Closed-form bounds for a 16-site piece of the square lattice in the Hubbard model

The sites, with one orbital each, lie on a square grid:

     1   2
     3   4   5
 6   7   8   9  10
11  12  13  14  15
            16

The 22 nearest-neighbour bonds are 1–2, 3–4–5, 6–7–8–9–10, 11–12–13–14–15, 1–3, 2–4, 3–7, 4–8, 5–9, 6–11, 7–12, 8–13, 9–14, 10–15 and 14–16. The Hamiltonian is H = −t Σ hᵢⱼ + U Σ nᵢ↑nᵢ↓, where hᵢⱼ = Σσ (c†ᵢσ cⱼσ + h.c.) hops along a bond. Here t = 1 and U = 2.4, so energies are in units of t.

We bracket E₀, the lowest energy of this finite lattice model with 16 electrons, from the bond graph and its spectrum. Working figures are rounded, while bounds come from interval arithmetic.

Bounds are rounded outwards (lower ones down, upper ones up), and working figures to the nearest. Gaps and percentages come from the printed bounds, and a percentage after “at least” is rounded down.

The graph is bipartite, with the eight sites 1, 4, 7, 9, 11, 13, 15 and 16 on one sublattice and eight on the other, so by Lieb's theorem the ground state has spin 0. Its adjacency matrix A has two zero eigenvalues, and the others are ±x, where y = x² solves y⁷ − 22y⁶ + 171y⁵ − 595y⁴ + 962y³ − 723y² + 229y − 24 = 0. So x = 3.1306, 2.2630, 2.0186, 1.1593, 1.0269, 0.6291 and 0.4574. Dropping the repulsion gives E₀ ≥ −2Σx ≥ −21.370.

Langer and Mattis's bound splits H − 9.6 by spin, into two copies of Tσ + 0.6Σsᵢ(nᵢσ − ½), where Tσ is one spin's hopping and sᵢ = 2nᵢ,−σ − 1 = ±1 is conserved. With s the diagonal matrix of those signs, each is at least −½tr√(A² + 0.36 − 0.6(As + sA)). Changing sign on one sublattice reverses only the last term, so by concavity it can be dropped:
E₀ ≥ 9.6 − tr√(A² + 0.36) ≈ 9.6 − 2(3.1876 + 2.3412 + 2.1059 + 1.3054 + 1.1893 + 0.8693 + 0.7545) − 2×0.6 = −15.1064, and the certified bound is E₀ ≥ −15.107.

Counting closed walks avoids the eigenvalues. From tr A² = 44, Jensen's inequality gives E₀ ≥ 9.6 − 16√(11/4 + 0.36) ≥ −18.617. The graph has 22 bonds, 46 two-bond paths, 95 three-bond paths, 23 three-armed stars, seven 4-cycles, 36 tailed 4-cycles and seven 6-cycles, so tr A⁴ = 2×22 + 4×46 + 8×7 = 284 and tr A⁶ = 2×22 + 12×46 + 6×95 + 12×23 + 48×7 + 12×36 + 12×7 = 2294. The Gauss rule with these moments of y = x² has nodes at the roots of 326y² − 3026y + 2535, 0.9311 and 8.3511, with weights 12.0779 and 3.9221. It can only overestimate √(y + 0.36), whose fourth derivative is negative, so E₀ ≥ −15.700, which recovers 83% of the 3.510 that Jensen lost.

For upper bounds, let the two spins fill the negative levels of −A with opposite staggered potentials ±Δ. At Δ = 0.7, with ω = √(x² + Δ²), each eigenvalue ±x contributes −x²/ω to the hopping energy and Δ/ω to the total staggered moment.

x | eigenvalues | ω | x²/ω | Δ/ω
3.1306 | 2 | 3.208 | 3.055 | 0.218
2.2630 | 2 | 2.369 | 2.162 | 0.295
2.0186 | 2 | 2.137 | 1.907 | 0.328
1.1593 | 2 | 1.354 | 0.993 | 0.517
1.0269 | 2 | 1.243 | 0.848 | 0.563
0.6291 | 2 | 0.941 | 0.421 | 0.744
0.4574 | 2 | 0.836 | 0.250 | 0.837
0.0000 | 2 | 0.700 | 0.000 | 1.000

The hopping energy is −19.272, and the moment per site is m = 0.5628. Each site's double occupancy is (1 − mᵢ²)/4, and uneven moments only lower the total, so this spin-density wave's repulsion is at most 9.6(1 − m²) ≈ 6.559, and E₀ ≤ −12.712. A self-consistent unrestricted determinant reaches −12.765, with |n↑ − n↓| = 0.71 (16), 0.62 (2), 0.61 (5, 15), 0.60 (1, 6), 0.57 (10), 0.56 (11), 0.54 (12), 0.53 (3), 0.49 (4), 0.48 (8, 9), 0.45 (13), 0.44 (7) and 0.39 (14) on the sites in brackets.

A product of singlets puts the two-electron ground state on 1–3, 2–4, 5–9, 6–11, 7–12, 8–13, 10–15 and 14–16 (1.2 − √5.44 = −1.1324 each). The other 14 bonds average to zero, so E₀ ≤ −9.059.

With the unrestricted determinant, −15.107 ≤ E₀ ≤ −12.765, a gap of 18% of that state's binding energy from separate sites. A matrix-product state of bond dimension 200 reaches −13.690, so at least 39% of that gap is on the upper side. Redoing the closed-form constructions at other U gives:

U | E₀ ≥ | ≤ spin-density wave | ≤ product of singlets | gap to the best of these
0.5 | −19.727 | −19.409 | −14.124 | 1.6%
1 | −18.285 | −17.478 | −12.492 | 4.6%
2 | −15.907 | −13.911 | −9.888 | 14%
4 | −12.518 | −9.220 | −6.627 | 36%
8 | −8.570 | −5.214 | −3.777 | 64%
16 | −5.051 | −2.711 | −1.969 | 86%